Checking a proposed bound for the Majorana–Hubbard model on a graph of six sites and seven bonds

The γᵢ are Hermitian, with γᵢγⱼ + γⱼγᵢ = 2δᵢⱼ, and act on 8 states, of both fermion parities. A string is a Hermitian product such as iγ₁γ₂, and squares to 1. A bound on the lowest eigenvalue E₀ is claimed by adding the numbered lines. Is the proof sound, and is the claim true?
  (a) H = −iγ₁γ₂ − iγ₁γ₃ − iγ₁γ₄ − iγ₂γ₅ − iγ₃γ₅ − iγ₄γ₅ − iγ₅γ₆ + γ₁γ₂γ₃γ₅ + γ₁γ₂γ₄γ₅ + γ₁γ₃γ₄γ₅
    (1) −iγ₁γ₄ − iγ₂γ₅ + γ₁γ₂γ₄γ₅ ≥ −1, as the strings commute, and their product keeps the three terms from all being negative
    (2) −iγ₁γ₂ − iγ₁γ₃ ≥ −√2, as these anticommute
    (3) −iγ₃γ₅ ≥ −1
    (4) γ₁γ₂γ₃γ₅ − iγ₄γ₅ + γ₁γ₃γ₄γ₅ − iγ₅γ₆ ≥ −2, as these anticommute
    Claim: E₀ ≥ −4 − √2
  (b) H = −iγ₁γ₂ − iγ₁γ₃ − iγ₁γ₄ − iγ₂γ₅ − iγ₃γ₅ − iγ₄γ₅ − iγ₅γ₆ + 2γ₁γ₂γ₃γ₅ + 2γ₁γ₂γ₄γ₅ + 2γ₁γ₃γ₄γ₅
    (1) −iγ₁γ₄ − iγ₂γ₅ + 2γ₁γ₂γ₄γ₅ ≥ −2, as one term is frustrated
    (2) −iγ₁γ₂ − iγ₁γ₃ ≥ −√2, as these anticommute
    (3) −iγ₃γ₅ ≥ −1
    (4) 2γ₁γ₂γ₃γ₅ − iγ₄γ₅ + 2γ₁γ₃γ₄γ₅ − iγ₅γ₆ ≥ −√10, as these anticommute
    Claim: E₀ ≥ −3 − √2 − √10

Proved bounds are rounded outwards (lower ones down, upper ones up). Percentages come from the rounded numbers as printed.

(a) Line by line:
(1) (−iγ₁γ₄)(−iγ₂γ₅) = γ₁γ₂γ₄γ₅, so when the first two terms are negative the third is positive. The cheapest term to give up leaves −1.
(2) (−iγ₁γ₂ − iγ₁γ₃)² = 2, so the minimum is −√2.
(3) (−iγ₃γ₅)² = 1, so the minimum is −1.
(4) iγ₄γ₅ and γ₁γ₃γ₄γ₅ commute, and leave the cross term 2(−iγ₄γ₅)(γ₁γ₃γ₄γ₅) = 2iγ₁γ₃. The square is 4 + 2iγ₁γ₃, so the minimum is −√6, not −2.
The left sides add up to H. With line (4) corrected, the argument proves only E₀ ≥ −1 − √2 − 1 − √6 = −2 − √2 − √6 ≥ −5.8638, against the claimed −4 − √2 ≈ −5.4142.

For an upper bound, start from the uniform mixture with iγ₁γ₂ = iγ₄γ₅ = 1. With c = cos θ and s = sin θ, U = exp(iθG/2) has U†PU = cP + i·sPG if P anticommutes with G. Apply U in turn for
  G = iγ₂γ₃, c₁ = 21/29, s₁ = 20/29
  G = iγ₃γ₄, c₂ = 12/13, s₂ = −5/13
  G = iγ₄γ₆, c₃ = 12/13, s₃ = −5/13
Only products of the fixed strings have nonzero means in the starting state, so ⟨iγ₁γ₂⟩ = c₁ = 21/29, ⟨iγ₁γ₃⟩ = s₁c₂ = 240/377, ⟨iγ₁γ₄⟩ = s₁s₂c₃ = −1200/4901, ⟨iγ₂γ₅⟩ = 0, ⟨iγ₃γ₅⟩ = −s₂ = 5/13, ⟨iγ₄γ₅⟩ = c₂c₃ = 144/169, ⟨iγ₅γ₆⟩ = −c₂s₃ = 60/169, ⟨γ₁γ₂γ₃γ₅⟩ = c₁s₂ = −105/377, ⟨γ₁γ₂γ₄γ₅⟩ = −c₁c₂c₃ = −3024/4901, ⟨γ₁γ₃γ₄γ₅⟩ = −s₁c₃ = −240/377. This gives ⟨H⟩ = −21/29 − 240/377 + 1200/4901 − 5/13 − 144/169 − 60/169 − 105/377 − 3024/4901 − 240/377 ≤ −4.2397. That does not contradict the claim.

On any set of mutually anticommuting strings P, Σ⟨P⟩² ≤ 1, because the operator Σ⟨P⟩P has the mean Σ⟨P⟩² and squares to that same number. These inequalities can be added with weights. The weighted sets
  1 × {iγ₁γ₂, iγ₁γ₃, iγ₁γ₄}
  1 × {iγ₂γ₅, iγ₃γ₅, iγ₄γ₅, iγ₅γ₆}
  1 × {iγ₅γ₆, γ₁γ₂γ₃γ₅, γ₁γ₂γ₄γ₅, γ₁γ₃γ₄γ₅}
add up to ⟨iγ₁γ₂⟩² + ⟨iγ₁γ₃⟩² + ⟨iγ₁γ₄⟩² + ⟨iγ₂γ₅⟩² + ⟨iγ₃γ₅⟩² + ⟨iγ₄γ₅⟩² + 2⟨iγ₅γ₆⟩² + ⟨γ₁γ₂γ₃γ₅⟩² + ⟨γ₁γ₂γ₄γ₅⟩² + ⟨γ₁γ₃γ₄γ₅⟩² ≤ 3. By Cauchy–Schwarz, with each squared coupling divided by its coefficient in that sum,
  ⟨H⟩² ≤ 3·(1 + 1 + 1 + 1 + 1 + 1 + 1/2 + 1 + 1 + 1) = 57/2,
so E₀ ≥ −√114/2 ≥ −5.3386. The claim is true, though its proof was not sound.

Hence −5.3386 ≤ E₀ ≤ −4.2397, a gap of 26% of the trial energy's depth below the spectrum's mean (at 0). Numerically (uncertified) E₀ ≈ −4.3264, so the lower bound has 92% of the slack.

(b) Line by line:
(1) (−iγ₁γ₄)(−iγ₂γ₅) = γ₁γ₂γ₄γ₅, so when the first two terms are negative the third is positive. The cheapest term to give up leaves −2.
(2) (−iγ₁γ₂ − iγ₁γ₃)² = 2, so the minimum is −√2.
(3) (−iγ₃γ₅)² = 1, so the minimum is −1.
(4) iγ₄γ₅ and γ₁γ₃γ₄γ₅ commute, and leave the cross term 2(−iγ₄γ₅)(2γ₁γ₃γ₄γ₅) = 4iγ₁γ₃. The square is 10 + 4iγ₁γ₃, so the minimum is −√14, not −√10.
The left sides add up to H. With line (4) corrected, the argument proves only E₀ ≥ −2 − √2 − 1 − √14 = −3 − √2 − √14 ≥ −8.1559, against the claimed −3 − √2 − √10 ≈ −7.5765.

For an upper bound, start from the uniform mixture with iγ₁γ₃ = 1, iγ₂γ₅ = −1. Apply U in turn for
  G = iγ₂γ₄, c₁ = 3/5, s₁ = −4/5
  G = iγ₂γ₃, c₂ = 3/5, s₂ = −4/5
  G = γ₁γ₂γ₃γ₆, c₃ = 12/13, s₃ = 5/13
Then ⟨iγ₁γ₂⟩ = −s₂ = 4/5, ⟨iγ₁γ₃⟩ = c₂ = 3/5, ⟨iγ₁γ₄⟩ = 0, ⟨iγ₂γ₅⟩ = −c₁c₂c₃ = −108/325, ⟨iγ₃γ₅⟩ = −c₁s₂c₃ = 144/325, ⟨iγ₄γ₅⟩ = −s₁ = 4/5, ⟨iγ₅γ₆⟩ = c₁s₃ = 3/13, ⟨γ₁γ₂γ₃γ₅⟩ = −c₁c₃ = −36/65, ⟨γ₁γ₂γ₄γ₅⟩ = −s₁s₂ = −16/25, ⟨γ₁γ₃γ₄γ₅⟩ = s₁c₂ = −12/25. This gives ⟨H⟩ = −4/5 − 3/5 + 108/325 − 144/325 − 4/5 − 3/13 + 2·(−36/65) + 2·(−16/25) + 2·(−12/25) = −1914/325 ≤ −5.8892. That does not contradict the claim.

The weighted sets
  1 × {iγ₁γ₂, iγ₁γ₃, iγ₁γ₄}
  1 × {iγ₂γ₅, iγ₃γ₅, iγ₄γ₅, iγ₅γ₆}
  2 × {iγ₅γ₆, γ₁γ₂γ₃γ₅, γ₁γ₂γ₄γ₅, γ₁γ₃γ₄γ₅}
add up to ⟨iγ₁γ₂⟩² + ⟨iγ₁γ₃⟩² + ⟨iγ₁γ₄⟩² + ⟨iγ₂γ₅⟩² + ⟨iγ₃γ₅⟩² + ⟨iγ₄γ₅⟩² + 3⟨iγ₅γ₆⟩² + 2⟨γ₁γ₂γ₃γ₅⟩² + 2⟨γ₁γ₂γ₄γ₅⟩² + 2⟨γ₁γ₃γ₄γ₅⟩² ≤ 4. By Cauchy–Schwarz,
  ⟨H⟩² ≤ 4·(1 + 1 + 1 + 1 + 1 + 1 + 1/3 + 4/2 + 4/2 + 4/2) = 148/3,
so E₀ ≥ −7.0238. The claim is true, though its proof was not sound.

Hence −7.0238 ≤ E₀ ≤ −5.8892, a gap of 19% of the trial energy's depth below the spectrum's mean (at 0). Numerically E₀ ≈ −5.9473, so the lower bound has 95% of the slack.